Two coupled potential curves

(a) A particle on the line with two internal states has H = −d²/dx² + [[V₁, C], [C, V₂]] (ħ²/2m = 1), with V₁ = x² + x, V₂ = 9x² + 4 and C = x/2. Enclose its lowest energy E₀.
(b) As in (a), with V₁ = x² + 4x.

Bounds are rounded outwards (lower ones down, upper ones up). Gaps and percentages come from the rounded numbers as printed.

(a) Each channel obeys −d²/dx² ≥ W′ − W² with a W of its own. So with Uᵢ = Vᵢ + Wᵢ′ − Wᵢ², H ≥ E if U₁ > E and (U₁ − E)(U₂ − E) ≥ C² everywhere.

Take W₁ = W₂ = x + 1/2, and E = 7/10. Then
  U₁ − E = 1/20
  U₂ − E = 8x² − x + 81/20
  (U₁ − E)(U₂ − E) − C² = 3x²/20 − x/20 + 81/400 = (3/20)(x − 1/6)² + 119/600
so E₀ ≥ 7/10 = 0.7.

Take W₁ = x + 1/2 and W₂ = x/2, and E = 71/100. Then
  U₁ − E = 1/25
  U₂ − E = 35x²/4 + 379/100
  (U₁ − E)(U₂ − E) − C² = x²/10 + 379/2500
so E₀ ≥ 71/100 = 0.71.

Upper bound. Put exp(−a(x − bᵢ)²/2) in channel i, with overlap exp(−a(b₁ − b₂)²/4). For a = 1, b₁ = −1/2 and b₂ = −1, the channels' energies are 1/2 + 1/2 − 1/4 = 3/4 and 1/2 + 9/2 + 13 = 18, and their coupling is −3e^(−1/16)/8. So E₀ ≤ 75/8 − √((69/8)² + 9e^(−1/8)/64) < 0.743.

So 0.710 ≤ E₀ ≤ 0.743, a gap of 3.3% of the height above the lower adiabatic curve's minimum (0.999). Numerically (uncertified) E₀ ≈ 0.7394. On the same scale the lower bounds 0.700 and 0.710 miss it by 3.9% and 2.9%, and the upper by 0.36%.

(b) Take W₁ = W₂ = x + 2, and E = −61/20. Then
  U₁ − E = 1/20
  U₂ − E = 8x² − 4x + 81/20
  (U₁ − E)(U₂ − E) − C² = 3x²/20 − x/5 + 81/400 = (3/20)(x − 2/3)² + 163/1200
so E₀ ≥ −61/20 = −3.05.

Take W₁ = x + 2 and W₂ = 1, and E = −76/25. Then
  U₁ − E = 1/25
  U₂ − E = 9x² + 151/25
  (U₁ − E)(U₂ − E) − C² = 11x²/100 + 151/625
so E₀ ≥ −76/25 = −3.04.

For a = 1, b₁ = −2 and b₂ = −2, the channels' energies are 1/2 + 1/2 − 4 = −3 and 1/2 + 9/2 + 40 = 45, and their coupling is −1. So E₀ ≤ 21 − √(24² + 1) = 21 − √577 < −3.0208.

So −3.0400 ≤ E₀ ≤ −3.0208, a gap of 1.9% of the height above the lower adiabatic curve's minimum (1.00). Numerically (uncertified) E₀ ≈ −3.02157. On the same scale the lower bounds −3.0500 and −3.0400 miss it by 2.8% and 1.8%, and the upper by 0.077%.